A dilute three-dimensional Bose gas with four repulsive steps

Spinless bosons fill space, with ħ = mass = 1 and a pair potential v(r) that is 36 up to r = 0.2, 16 up to r = 0.3, 9 up to r = 0.8, 0.25 up to r = 1 and 0 beyond. We bound the ground-state energy per particle, e, in the thermodynamic limit, at the densities n = 0.0005, n = 0.000001, n = 2×10⁻¹² and n = 5×10⁻²⁰.

Bounds on e are rounded outwards (lower ones down, upper ones up), and the gaps between them come from the printed numbers. Each k² is rounded down.

Solve ∇²f = vf outwards, with sinh(κr)/r and cosh(κr)/r, κ = √v: κ = 6 gives f′/f = 2.197 at r = 0.2, κ = 4 gives f′/f = 1.844 at r = 0.3, κ = 3 gives f′/f = 1.831 at r = 0.8 and κ = 0.5 gives f′/f = 0.9395 at r = 1. Matching 1 − a/r gives the scattering length a = 0.9395/1.9395 = 0.4844. Energies marked * are in units of the dilute limit, 2πna. The mean field would give e* ≤ 3.496.

Dyson's lemma. If −∇²f + vf = k²f has f > 0 and f′ ≥ 0 up to R, then integrating along rays in the other particles' Voronoi cells gives H ≥ k²X/2, where X counts the particles with a neighbour within R. The others form a packing, so their share is at most √2/(nR³) (Hales), and e ≥ k²(1 − share)/2.

From above, take such an f with f′(b) just above 0, scaled to 1 from b on. Its product over pairs has e = (n/2)∫g(v − ½∇²ln f) (Jackson–Feenberg). The bracket is nonnegative, and as f ≤ 1 the pair distribution obeys g ≤ f²/(1 − h)², with h = n∫(1 − f²). So e ≤ e₂/(1 − h)², where e₂ = (n/2)∫(f′² + vf²).

Quantity | n = 0.0005 | n = 0.000001 | n = 2×10⁻¹² | n = 5×10⁻²⁰
na³ | 0.0000568 | 1.14×10⁻⁷ | 2.27×10⁻¹³ | 5.68×10⁻²¹
R | 17 | 140 | 12000 | 4.1×10⁶
k² | 0.000311 | 5.32×10⁻⁷ | 8.41×10⁻¹³ | 2.1×10⁻²⁰
packed share | 0.576 | 0.515 | 0.409 | 0.4104
e* ≥ | 0.0433 | 0.0423 | 0.0408 | 0.0406
b | 6 | 50 | 4000 | 1.5×10⁶
h | 0.02281 | 0.00306 | 0.0000390 | 1.37×10⁻⁷
e₂* | 1.10562 | 1.0117 | 1.00015 | 1.0000
e* ≤ | 1.1579 | 1.0180 | 1.0003 | 1.0001

Cells (Lieb–Yngvason). In Neumann cells of side ℓ, keep a share η of the kinetic energy, with gap Δ = ηπ²/(2ℓ²), and turn the rest into UX, with U = (1 − η)k²/2. In the constant state |0⟩ of p particles, let q be the chance that a pair is within R, and q₀ ≤ 1 its value without walls. Then ⟨X⟩ ≥ x = p(q/q₀)(1 − (1 − q₀)^(p−1)), and counting pairs gives ⟨X²⟩/⟨X⟩ ≤ w = min(p, p(p − 1)q[2 + (p − 2)(4q₀ + (p − 3)q)]/x). Since X ≥ X|0⟩⟨0|X/⟨X⟩, the cell's energy Eₚ is at least the smaller root of E² − (Δ + Uw)E + ΔUx, and E₁ = 0. If Eₚ ≥ μp − c up to a p at which Eₚ ≥ μp, superadditivity extends that to all p, and e ≥ μ − c/(nℓ³). The tables show a few p, and their x, w and Eₚ* use unrounded inputs.

n = 0.0005: ℓ = 16, R = 6.7, k² = 0.00553 and η = 0.42 give Δ* = 5.32, U* = 1.05 and q = 0.1824. Take μ* = 0.2806.
p | 2 | 4 | 6
x | 0.3648 | 1.584 | 2.991
w | 2.000 | 4.000 | 6.000
Eₚ* | 0.2864 | 1.046 | 1.684
Eₚ* − μ*p | −0.2748 | −0.0764 | 0.0004
The worst of all p ≤ 6 is p = 1, so e* ≥ 0.2806 − 0.2806/2.048, which certifies 0.143.

n = 0.000001: ℓ = 160, R = 44, k² = 0.0000174 and η = 0.34 give Δ* = 21.5, U* = 1.89 and q = 0.06261. Take μ* = 0.4961.
p | 2 | 4 | 10 | 16
x | 0.1252 | 0.6877 | 4.022 | 8.569
w | 2.000 | 3.083 | 10.00 | 16.00
Eₚ* | 0.2026 | 1.063 | 4.560 | 7.954
Eₚ* − μ*p | −0.7896 | −0.9214 | −0.401 | 0.0164
The worst of all p ≤ 16 is p = 4, so e* ≥ 0.4961 − 0.9214/4.096, which certifies 0.271.

n = 2×10⁻¹²: ℓ = 21000, R = 2300, k² = 1.19×10⁻¹⁰ and η = 0.11 give Δ* = 202, U* = 8.70 and q = 0.004850. Take μ* = 1.265.
p | 2 | 9 | 19 | 38 | 57
x | 0.009700 | 0.3426 | 1.583 | 6.185 | 13.35
w | 2.000 | 2.404 | 3.869 | 9.816 | 20.42
Eₚ* | 0.07773 | 2.734 | 12.47 | 44.81 | 77.77
Eₚ* − μ*p | −2.45227 | −8.651 | −11.565 | −3.26 | 5.665
The worst of all p ≤ 57 is p = 19, so e* ≥ 1.265 − 11.565/18.522, which certifies 0.640.

n = 5×10⁻²⁰: ℓ = 1.5×10⁷, R = 470000, k² = 1.39×10⁻¹⁷ and η = 0.026 give Δ* = 3750, U* = 44.5 and q = 0.0001244. Take μ* = 1.7808.
p | 2 | 84 | 169 | 428 | 686
x | 0.0002487 | 0.8625 | 3.493 | 22.12 | 55.94
w | 2.000 | 2.883 | 5.593 | 25.42 | 63.15
Eₚ* | 0.010808 | 37.459 | 151.45 | 934.89 | 2085.4
Eₚ* − μ*p | −3.550792 | −112.1282 | −149.5052 | 172.7076 | 863.7712
The worst of all p ≤ 686 is p = 169, so e* ≥ 1.7808 − 149.5052/168.75, which certifies 0.894.

Result | n = 0.0005 | n = 0.000001 | n = 2×10⁻¹² | n = 5×10⁻²⁰
e* ≥, cells reoptimized for Temple's Ux(Δ − Uw)/(Δ − Ux) | 0.112 | 0.241 | 0.632 | 0.894
best gap/upper bound | 88% | 73% | 36% | 11%